Bounds on the charge gap of a 12-site piece of the triangular lattice in the Hubbard model

The sites, with one orbital each, lie on a triangular grid:

 1   2   3       4
   5   6   7   8   9
10  11  12

The 20 nearest-neighbour bonds are 1–2–3, 5–6–7–8–9, 10–11–12, 1–5, 2–5, 2–6, 3–6, 3–7, 4–8, 4–9, 5–10, 5–11, 6–11, 6–12 and 7–12. The Hamiltonian is H = −t Σ hᵢⱼ + U Σ nᵢ↑nᵢ↓, where hᵢⱼ = Σσ (c†ᵢσ cⱼσ + h.c.) hops along a bond. Here t = 1 and U = 6, so energies are in units of t.

E(N) is the lowest energy of this finite lattice model with N electrons and any spin. We bound Δ = E(13) + E(11) − 2E(12).

Bounds are rounded outwards (lower ones down, upper ones up). Differences and percentages come from the printed numbers.

The one-electron levels are −3.9492, −2.2485, −1.6086, −1.4142, 0, 0.2302, 1 (twice), 1.3926, 1.4142, 2 and 2.1836, so 12 free electrons close a shell below a gap of 0.7698.

energy | N = 11 | N = 12 | N = 13 | second difference
free electrons | −18.2108 | −17.9806 | −16.9806 | 0.7698
least interaction energy | 0 | 0 | 6 | 6
best determinant found (upper bounds) | −7.106 | −4.815 | −0.409 | 2.115
Lanczos vector (upper bounds) | −8.852 | −6.110 | −1.861 | 1.507

The Lanczos vectors have spins 1/2, 0 and 1/2. To prove Δ > 0, lower bounds on E(11) and E(13) must add up to more than 2×(−6.110) = −12.220. For each N we minimize ⟨H⟩ over moments for which ⟨A†B⟩ is a positive semidefinite matrix and ⟨A†(Σnᵢ − N)⟩ = 0, averaging over the four permutations of the sites that preserve H, and verify the dual solution in interval arithmetic. For N = 11 and 13 every multiplet has a member with total Sᶻ = ½, so that is fixed too. Rung 0 draws A and B from 1, cᵢσ, nᵢ, nᵢ↑nᵢ↓, cᵢ↑cᵢ↓ and the spins Sᵢ, and each later rung adds a family, all together with adjoints, spin-rotated images and i ↔ j.

rung | added | most moments | seconds | E(11) ≥ | E(12) ≥ | E(13) ≥ | Δ ≥ | Δ ≤
0 | – | 467 | 0.4 | −18.059 | −17.350 | −10.864 | −16.703 | 23.987
1 | nᵢ↓cᵢ↑ on the 12 sites | 669 | 0.6 | −10.972 | −8.866 | −4.620 | −3.372 | 7.019
2 | Sᶻᵢcⱼ↑ + S⁻ᵢcⱼ↓ on the 20 bonds | 2083 | 9.7 | −9.777 | −7.108 | −2.998 | −0.555 | 3.503
3 | nᵢcⱼ↑ on the 20 bonds | 4319 | 65 | −9.698 | −7.009 | −2.835 | −0.313 | 3.305

No rung decides the sign of Δ, which the trial states put at 1.507. The last brackets on the three energies are 0.846, 0.899 and 0.974 wide, which makes that on Δ 3.618 wide, or 240% of the trial states' |Δ|.

Rung 2 gives these bounds when it is told less about the sector.

rung 2 with | E(11) ≥ | E(12) ≥ | E(13) ≥ | Δ ≥ | Δ ≤
no condition on Sᶻ | −9.829 | −7.108 | −3.018 | −0.627 | 3.503
only ⟨Σnᵢ⟩ = N | −9.829 | −7.108 | −3.018 | −0.627 | 3.503

These are some of the last rung's uncertified moments, with the symmetry-averaged trial states' in brackets.

moment | N = 11 | N = 12 | N = 13
⟨n₁⟩ | 0.951 (0.942) | 1.011 (1.017) | 1.077 (1.092)
⟨n₂⟩ | 0.875 (0.860) | 0.993 (0.992) | 1.095 (1.103)
⟨n₃⟩ | 0.927 (0.902) | 1.008 (1.014) | 1.105 (1.125)
⟨n₄⟩ | 0.972 (0.972) | 0.993 (0.980) | 1.040 (0.985)
⟨n₅⟩ | 0.848 (0.856) | 0.986 (0.971) | 1.087 (1.117)
⟨n₆⟩ | 0.808 (0.799) | 0.973 (0.958) | 1.096 (1.120)
⟨n₇⟩ | 0.936 (0.985) | 1.019 (1.030) | 1.113 (1.089)
Σ⟨nᵢ↑nᵢ↓⟩ | 0.674 (0.733) | 0.885 (0.950) | 1.582 (1.640)

Around other electron numbers, rung 2 gives:

N | E(N) ≥ | E(N) ≤ | Δ ≥ | trial Δ | Δ ≤
8 | −13.978 | −13.613 | – | – | –
9 | −13.072 | −12.504 | −0.692 | 0.538 | 1.674
10 | −11.722 | −10.857 | −1.135 | 0.358 | 2.088
11 | −9.777 | −8.852 | −1.126 | 0.737 | 2.587
12 | −7.108 | −6.110 | −0.555 | 1.507 | 3.503
13 | −2.998 | −1.861 | −1.528 | 0.545 | 2.819
14 | 1.858 | 2.933 | −1.647 | 0.349 | 2.499
15 | 7.217 | 8.076 | −1.247 | 0.565 | 2.283
16 | 13.047 | 13.784 | – | – | –